Ground-state energy of soft matter in 3 dimensions with the contact repulsion max(0, 1 − r/2)³

Identical classical particles lie in 3 dimensions at mean density 1, with the pair energy v(r) = max(0, 1 − r/2)³. They may coincide. Bound e₀, the infimum of the energy per particle e over all periodic configurations, with any cell and any number of particles in it.

Bounds are rounded outwards (lower ones down, upper ones up). Unless stated otherwise, gaps come from the printed bounds, and shares of the gap are rounded so that they add up.

Poisson summation gives, for any smooth and rapidly falling radial h,
e = [ĥ(0) − h(0)]/2 + ½ Σ n (v − h)(r) + ½ Σ m ĥ(k),
where n is the mean number of partners at distance r, m ≥ 0 is the Bragg intensity at |k| > 0 (1 for each reciprocal vector of a lattice), and transforms use exp(−2πik·x). The first term is Cohn and Kumar's bound if h ≤ v and ĥ ≥ 0. Numerically v̂(0) = 1.6755, and v̂ stays above −10⁻⁵ up to k = 4.

The best trial crystal from a wider scan, and four of its rivals, with each pair on a site costing v(0) = 1. Both v and e use the unrounded r, and e covers all shells, with the tail bounded.
crystal | per site | first three r (n) on other sites | v(r) | e, at most
body-centred tetragonal (c/a = 0.7) | 1 | 0.993 (2), 1.12 (8), 1.419 (4) | 0.128, 0.0853, 0.0245 | 0.53166
A15 | 1 | 1 (1.5), 1.118 (6), 1.225 (6) | 0.125, 0.0858, 0.0582 | 0.53265
fcc | 1 | 1.122 (12), 1.587 (6), 1.944 (24) | 0.0845, 0.00878, 2.18×10⁻⁵ | 0.53343
bcc | 2 | 1.375 (16), 1.587 (12), 2.245 (24) | 0.0306, 0.00878, 0 | 0.798
fcc | 2 | 1.414 (24), 2 (12), 2.449 (48) | 0.0251, 0, 0 | 0.802

A certificate of degree 3. With x = 0.5πr² and y = πk²/0.5, the transform takes x, x², x³ times e⁻ˣ to 1.5 − y, 3.75 − 5y + y², 13.125 − 26.25y + 10.5y² − y³ times 0.5^(−3/2) e⁻ʸ. So
h = (0.498 + 0.0811x − 0.00147x² − 0.00557x³) e⁻ˣ has
ĥ = 0.5^(−3/2) (0.54103125 + 0.0724625y − 0.059955y² + 0.00557y³) e⁻ʸ.
Interval arithmetic proves h ≤ v and ĥ ≥ 0. It's nearly tight at r = 1.04 (v = 0.1106, h = 0.1105), r = 1.7 (v = 0.003375, h = 0.003361) and k = 1.02 (ĥ = 3.5×10⁻⁵). With ĥ(0) = 1.5303 it gives e₀ ≥ 0.516.

Higher degrees, verified in the same way, with the best of five widths. Gaps are relative to the correlation energy, 0.3061, by which the upper bound undercuts the 0.8378 of uncorrelated particles. The shells (uncertified) are the first with a weight over 0.001 in the relaxed optimum, the cheapest n, m ≥ 0 that obey Poisson's formula to that degree. No configuration need have them.
degree | x/πr² | r (n) | k (m) | lower bound | gap | seconds (for that width)
3 | 0.5 | 1.044 (8.6), 1.704 (29.8) | 1.025 (8.12) | 0.5168 | 4.9% | 0.04
7 | 1 | 1.09 (10.6), 1.747 (25.6) | 0.952 (3.02), 1.278 (13.8) | 0.52636 | 1.7% | 0.06
15 | 1 | 1.08 (10.1), 1.533 (3.76), 1.77 (20.8) | 0.935 (2.67), 1.266 (13.6) | 0.52884 | 0.92% | 0.09
27 | 1 | 1.08 (10), 1.528 (3.84), 1.771 (20.7) | 0.934 (2.67), 1.266 (13.6) | 0.52890 | 0.90% | 0.1
41 | 1.5 | 1.08 (10), 1.529 (3.88), 1.771 (20.7) | 0.934 (2.68), 1.266 (13.6) | 0.52890 | 0.90% | 0.3
So 0.52890 ≤ e₀ ≤ 0.53166.

The gap, from unrounded values, shell by shell in the best trial state:
shell | n or m | share of gap
r = 0.993 | 2 | 10.2%
r = 1.12 | 8 | 3.6%
r = 1.419 | 4 | 1.9%
k = 0.997 | 4 | 22.9%
k = 1.229 | 8 | 6.3%
k = 1.409 | 4 | 34.0%
Farther shells supply 21.1%.

The last h also proves e₀ ≥ 0.774412ρ − 0.245512 at every density ρ.